Intermediate Hamiltonians for a charge with two screening lengths

In the continuum in three dimensions, H = −½∇² + V(r) in atomic units, with V(r) = −(12e^(−r) + 10e^(−10r))/r. Bound the lowest level E with ℓ = 2, by splitting off a solvable Coulomb Hamiltonian H₀ and projecting the rest on N functions. Errors, in brackets, are relative to the binding energy.

Bounds are rounded outwards (lower ones down, upper ones up), and the Sturmians' κ and Z in the safe direction. Errors come from the printed numbers.

Write H = H₀ + W with W > 0. By Cauchy–Schwarz, W ≥ Σ|i⟩(B⁻¹)ᵢⱼ⟨j| for any N functions, where Bᵢⱼ = ⟨i|1/W|j⟩. Bazley takes H₀'s lowest eigenstates, so the levels are bounded below by those of an N×N matrix, but capped at the first level of H₀ that is left out. Ritz's upper bound uses ⟨i|W|j⟩ in place of B⁻¹. Integrals and eigenvalues are enclosed in interval arithmetic, and errors are measured from the middle of a validated node count's interval. The tables give that matrix's lowest eigenvalue, the cap, and the resulting bounds.

For ℓ = 2, −0.34885 < E < −0.34884. The base potential −22/r leaves W = 2(11 − 6e^(−r) − 5e^(−10r))/r. H₀'s levels begin −242/9, −121/8 and −9.68, and its first two reduced radial functions are r³e^(−22r/3) and (1 − 11r/6)r³e^(−11r/2). In the first, ⟨1/W⟩ ≈ 0.0326898, whose inverse 30.5906 replaces ⟨W⟩ ≈ 32.9511. For N = 2, with normalized functions, B ≈ [[0.03268977, −0.007340768], [−0.007340768, 0.05429383]] and B⁻¹ ≈ [[31.5485, 4.26549], [4.26549, 18.9950]].
N | matrix's lowest | cap | lower | Ritz
1 | 3.702 | −121/8 | −15.2 (4260%) | 6.07 (1840%)
2 | −0.0189 | −9.68 | −9.68 (2670%) | 0.082 (124%)
3 | −0.3159 | −121/18 | −6.73 (1830%) | −0.296 (15%)
4 | −0.34745 | −242/49 | −4.94 (1320%) | −0.3436 (1.5%)
6 | −0.35000 | −242/81 | −2.99 (757%) | −0.3467 (0.61%)
The cap sets the lower bound on E at N = 1, 2, 3, 4 and 6.

Bound Coulomb states are not complete, but the Sturmians Sₙ, which are r³ e^(−κr) times Laguerre polynomials orthonormal in the weight 1/r, are. With a base −Z/r, they make H₀ + ½κ² diagonal, with entries κ(n + 3) − Z for n = 0, 1, …. Projecting W on Sₙ/r then proves E ≥ −½κ² if that diagonal plus B⁻¹ is positive, and no omitted entry is negative. Any Z ≥ 22 keeps W positive, and Z is taken about as large as the omitted entries allow. The Ritz column uses its own κ, at which −½κ² is its result. For N = 1, κ = 5.5 and Z = 22 give the entries −5.5 and 0, and B⁻¹ ≈ 14.4362 lifts the first to 8.9. For N = 2, κ = 4.4 and Z = 22 give the entries −8.8, −4.4 and 0. Then B ≈ [[0.0650075, 0.00732654], [0.00732654, 0.0636077]], and the sum [[6.78516, −1.79515], [−1.79515, 11.5281]] has determinant 75.
N | κ | Z | lower | Sturmian Ritz | time
1 | 5.5 | 22 | −15.2 (4260%) | none found | 60 ms
2 | 4.4 | 22 | −9.68 (2670%) | none found | 0.2 s
3 | 3.67 | 22 | −6.74 (1830%) | none found | 0.3 s
4 | 3.15 | 22 | −4.97 (1320%) | none found | 0.4 s
6 | 2.45 | 22 | −3.01 (763%) | none found | 0.6 s
From below, these Sturmians don't beat the best result with six bound states.